Charge transfer with five strictly correlated electrons on 11 sites of a honeycomb lattice

A finite lattice model has five electrons, at most one per site. Along two unit vectors at 60°, the sites are A (3,0), B (4,0), C (1,1), D (2,1), E (4,1), F (0,2), G (2,2), H (3,2), J (0,3), K (1,3), L (3,3):

      A B
   C D   E
  F   G H
   J K   L

The softened Coulomb pair energy 120/(r + 1) is rounded to w = 60, 44, 40, 33, 30, 27, 26 at squared distances r² = 1, 3, 4, 7, 9, 12, 13. For 0 ≤ x ≤ 1 the mean occupations are ρ = A 0.45, B 0.35, C 0.45, D 0.65, E 0.4, F 0.3, G 1 − x, H 0.55, J 0.35, K 0.5, L x. A plan is a mixture of configurations (lists of occupied sites) with these means, and V(x) is the least mean repulsion of any plan.

The pair energies are
   B  C  D  E  F  G  H  J  K  L
A 60 44 60 44 33 44 40 30 33 30
B    33 44 60 27 40 44 26 30 33
C       60 30 60 44 33 44 40 27
D          40 44 60 44 40 44 33
E             26 44 60 27 33 44
F                40 30 60 44 26
G                   60 44 60 44
H                      33 44 60
J                         60 30
K                            40

Lower bounds. For a potential u on the sites, let c be the least of repulsion minus summed u over the 462 configurations. Averaging over a plan gives V(x) ≥ c + Σ u_i ρ_i(x), a line of slope u_L − u_G. Each u below is optimal at the stated x, and a configuration that attains c is in brackets.
1. At x = 0, u = (34, 14, 34, 73, 16, 14, 80, 42, 16, 42, 0) has c = 416 − 206 = 210 (ACEGK) and Σuρ = 223.25 − 80x, so V ≥ 433.25 − 80x.
2. At x = 1, u = (20, 7, 17, 46, 16, 0, 48, 42, 2, 22, 12) has c = 365 − 87 = 278 (ACEKL) and Σuρ = 138.2 − 36x, so V ≥ 416.2 − 36x.
3. Lines 1 and 2 cross at x ≈ 0.39, where u = (33, 12, 21, 60, 24, 0, 65, 50, 5, 31, 10) has c = 416 − 174 = 242 (ACEGK) and Σuρ = 186.85 − 55x, so V ≥ 428.85 − 55x.
4. Lines 1 and 3 cross at x ≈ 0.18, where u = (25, 5, 25, 64, 15, 4, 70, 41, 7, 33, 0) has c = 416 − 168 = 248 (ACEGK) and Σuρ = 184.55 − 70x, so V ≥ 432.55 − 70x.
5. Lines 2 and 3 cross at x ≈ 0.67, where u = (23, 8, 20, 49, 20, 0, 55, 46, 5, 25, 10) has c = 395 − 128 = 267 (ACEGL) and Σuρ = 156.55 − 45x, so V ≥ 423.55 − 45x.
6. Lines 1 and 4 cross at x = 0.07, where u = (26, 6, 26, 65, 16, 6, 72, 42, 8, 34, 0) has c = 416 − 174 = 242 (ACEGK) and Σuρ = 190.85 − 72x, so V ≥ 432.85 − 72x.
7. Lines 3 and 4 cross at x ≈ 0.25, where u = (23, 3, 23, 62, 15, 2, 68, 41, 7, 33, 0) has c = 416 − 162 = 254 (ACEGK) and Σuρ = 178.15 − 68x, so V ≥ 432.15 − 68x.
8. Lines 3 and 5 cross at x = 0.53, where u = (29, 8, 20, 55, 20, 0, 61, 46, 5, 31, 10) has c = 416 − 161 = 255 (ACEGK) and Σuρ = 172.15 − 51x, so V ≥ 427.15 − 51x.
9. Lines 2 and 5 cross at x ≈ 0.82, where u = (23, 10, 20, 49, 20, 0, 53, 46, 3, 23, 12) has c = 395 − 128 = 267 (ACEGL) and Σuρ = 153.55 − 41x, so V ≥ 420.55 − 41x.
10. Lines 3 and 7 cross at x ≈ 0.25, where u = (33, 13, 21, 60, 25, 0, 66, 51, 5, 31, 10) has c = 416 − 176 = 240 (ACEGK) and Σuρ = 189.15 − 56x, so V ≥ 429.15 − 56x.
11. Lines 3 and 8 cross at x ≈ 0.43, where u = (30, 9, 21, 57, 21, 0, 62, 47, 5, 31, 10) has c = 416 − 165 = 251 (ACEGK) and Σuρ = 176.65 − 52x, so V ≥ 427.65 − 52x.
12. Lines 5 and 9 cross at x = 0.75, where u = (23, 10, 20, 49, 22, 0, 55, 48, 5, 25, 12) has c = 395 − 132 = 263 (ACEGL) and Σuρ = 159.15 − 43x, so V ≥ 422.15 − 43x.
13. Lines 2 and 9 cross at x = 0.87, where u = (20, 7, 17, 46, 17, 0, 49, 43, 2, 22, 12) has c = 365 − 88 = 277 (ACEKL) and Σuρ = 140.15 − 37x, so V ≥ 417.15 − 37x.

Upper bounds. At both ends, and wherever the highest line changes, a plan attains it:
x = 0: 0.2 ACEGK + 0.15 BDFGH + 0.15 BDGHJ + 0.1 ACGHJ + 0.1 ADGHJ + 0.1 CDEGK + 0.1 DEFGK + 0.05 ACGHK + 0.05 BDFGK costs 0.2·416 + 0.15·433 + 0.15·435 + 0.1·416 + 0.1·455 + 0.1·455 + 0.1·435 + 0.05·442 + 0.05·433 = 433.25.
Lines 1 and 6, x = 0.4/8 = 0.05: 0.2 ACEGK + 0.15 BDGHJ + 0.1 ACGHJ + 0.1 ADGHJ + 0.1 BDFGH + 0.1 CDEGK + 0.1 DEFGK + 0.05 ACGHK + 0.05 BDFGL + 0.05 BDFHK costs 0.2·416 + 0.15·435 + 0.1·416 + 0.1·455 + 0.1·433 + 0.1·455 + 0.1·435 + 0.05·442 + 0.05·391 + 0.05·395 = 429.25.
Lines 6 and 4, x = 0.3/2 = 0.15: 0.2 ACEGK + 0.15 BDFHK + 0.15 BDGHJ + 0.1 ACGHJ + 0.1 ADGHJ + 0.1 CDEGK + 0.1 DEFGL + 0.05 ACGHK + 0.05 BDFGL costs 0.2·416 + 0.15·395 + 0.15·435 + 0.1·416 + 0.1·455 + 0.1·455 + 0.1·401 + 0.05·442 + 0.05·391 = 422.05.
Lines 4 and 7, x = 0.4/2 = 0.2: 0.2 ACEGK + 0.15 BDFHK + 0.15 DEFGL + 0.1 ACGHJ + 0.1 ADGHJ + 0.1 BDGHJ + 0.05 ACGHK + 0.05 BCDHK + 0.05 BDGJL + 0.05 CDEGK costs 0.2·416 + 0.15·395 + 0.15·401 + 0.1·416 + 0.1·455 + 0.1·435 + 0.05·442 + 0.05·416 + 0.05·394 + 0.05·455 = 418.55.
Lines 7 and 10, x = 3/12 = 0.25: 0.2 ACEGK + 0.15 BDFHK + 0.15 DEFGL + 0.1 ACGHJ + 0.1 ADGHJ + 0.1 BCDHK + 0.05 ACGHK + 0.05 BDGHJ + 0.05 BDGJL + 0.05 DEGJL costs 0.2·416 + 0.15·395 + 0.15·401 + 0.1·416 + 0.1·455 + 0.1·416 + 0.05·442 + 0.05·435 + 0.05·394 + 0.05·406 = 415.15.
Lines 10 and 3, x = 0.3: 0.2 BDFHK + 0.15 ACEGK + 0.1 ACGHJ + 0.1 ADGHJ + 0.1 BCDHK + 0.1 DEFGL + 0.1 DEGJL + 0.05 ACEGL + 0.05 ACGHK + 0.05 BDGJL costs 0.2·395 + 0.15·416 + 0.1·416 + 0.1·455 + 0.1·416 + 0.1·401 + 0.1·406 + 0.05·395 + 0.05·442 + 0.05·394 = 412.35.
Lines 3 and 11, x = 1.2/3 = 0.4: 0.2 BDFHK + 0.2 DEGJL + 0.15 ACEGL + 0.1 ACGHJ + 0.1 ADFHK + 0.1 BCDHK + 0.05 ACEGK + 0.05 ACGHK + 0.05 BDGJL costs 0.2·395 + 0.2·406 + 0.15·395 + 0.1·416 + 0.1·416 + 0.1·416 + 0.05·416 + 0.05·442 + 0.05·394 = 406.85.
Lines 11 and 8, x = 0.5: 0.3 BDFHK + 0.15 ACEGL + 0.1 ACGHJ + 0.1 ADHJL + 0.1 CDEKL + 0.1 DEGJL + 0.05 ACEGK + 0.05 ACGHK + 0.05 BDGJL costs 0.3·395 + 0.15·395 + 0.1·416 + 0.1·400 + 0.1·391 + 0.1·406 + 0.05·416 + 0.05·442 + 0.05·394 = 401.65.
Lines 8 and 5, x = 3.6/6 = 0.6: 0.3 BDFHK + 0.15 ACEGL + 0.1 ACGHJ + 0.1 ADHJL + 0.1 CDEKL + 0.1 DEGJL + 0.05 ACEKL + 0.05 ACHKL + 0.05 BDGJL costs 0.3·395 + 0.15·395 + 0.1·416 + 0.1·400 + 0.1·391 + 0.1·406 + 0.05·365 + 0.05·391 + 0.05·394 = 396.55.
Lines 5 and 12, x = 1.4/2 = 0.7: 0.25 BDFHK + 0.2 ADHJL + 0.15 CDEKL + 0.1 ACEGL + 0.1 BCGJL + 0.05 ACEHK + 0.05 ACHKL + 0.05 AEFGL + 0.05 DEGJL costs 0.25·395 + 0.2·400 + 0.15·391 + 0.1·395 + 0.1·365 + 0.05·401 + 0.05·391 + 0.05·375 + 0.05·406 = 392.05.
Lines 12 and 9, x = 1.6/2 = 0.8: 0.2 BDFHK + 0.2 CDEKL + 0.15 ADHJL + 0.1 AEFGL + 0.1 BDHJL + 0.05 ACEGL + 0.05 ACEKL + 0.05 ACHJL + 0.05 ACHKL + 0.05 BCGJL costs 0.2·395 + 0.2·391 + 0.15·400 + 0.1·375 + 0.1·387 + 0.05·395 + 0.05·365 + 0.05·371 + 0.05·391 + 0.05·365 = 387.75.
Lines 9 and 13, x = 3.4/4 = 0.85: 0.2 CDEKL + 0.15 BDFHK + 0.15 BDHJL + 0.1 ACEKL + 0.1 ACHJL + 0.1 ADHJL + 0.1 AEFGL + 0.05 ACHKL + 0.05 BDFGL costs 0.2·391 + 0.15·395 + 0.15·387 + 0.1·365 + 0.1·371 + 0.1·400 + 0.1·375 + 0.05·391 + 0.05·391 = 385.7.
Lines 13 and 2, x = 0.95: 0.2 ACEKL + 0.15 BDHJL + 0.1 ACHJL + 0.1 ADHJL + 0.1 BDFHL + 0.1 CDEKL + 0.1 DEFKL + 0.05 ACHKL + 0.05 BDFGL + 0.05 BDFHK costs 0.2·365 + 0.15·387 + 0.1·371 + 0.1·400 + 0.1·385 + 0.1·391 + 0.1·374 + 0.05·391 + 0.05·391 + 0.05·395 = 382.
x = 1: 0.2 ACEKL + 0.15 BDFHL + 0.15 BDHJL + 0.1 ACHJL + 0.1 ADHJL + 0.1 CDEKL + 0.1 DEFKL + 0.05 ACHKL + 0.05 BDFKL costs 0.2·365 + 0.15·385 + 0.15·387 + 0.1·371 + 0.1·400 + 0.1·391 + 0.1·374 + 0.05·391 + 0.05·365 = 380.2.
Mixing neighbouring plans attains it in between, so V is exact throughout. Its greatest sag below its end-to-end chord is 5.18, and relative to that the largest gap was 102% with 2 lines, 26% with 3 or 4, 8.1% with 5 to 7, 5.1% with 8, 1.9% with 9 to 11 and 1.5% with 12.

At a kink two potentials are optimal, so their difference stops a combination of counts n from fluctuating:
x | slope | in every optimal plan
0.05 | −80 → −72 | n(EHL) = 1
0.15 | −72 → −70 | n(L) − n(FG) = −1
0.2 | −70 → −68 | n(EHJKL) = 2
0.25 | −68 → −56 | n(ABEHL) = 2
0.3 | −56 → −55 | n(BEGH) = 2
0.4 | −55 → −52 | n(CFJKL) = 2
0.5 | −52 → −51 | n(FJKL) − n(D) = 1
0.6 | −51 → −45 | n(ADGK) = 2
0.7 | −45 → −43 | n(BEHL) = 2
0.8 | −43 → −41 | n(EGHJK) = 2
0.85 | −41 → −37 | 3n(FL) + 2n(JK) − n(G) = 5, and also n(GJK) = 1
0.95 | −37 → −36 | n(EGH) = 1
For any bias b between −68 and −56, V(x) − bx is least at x = 0.25.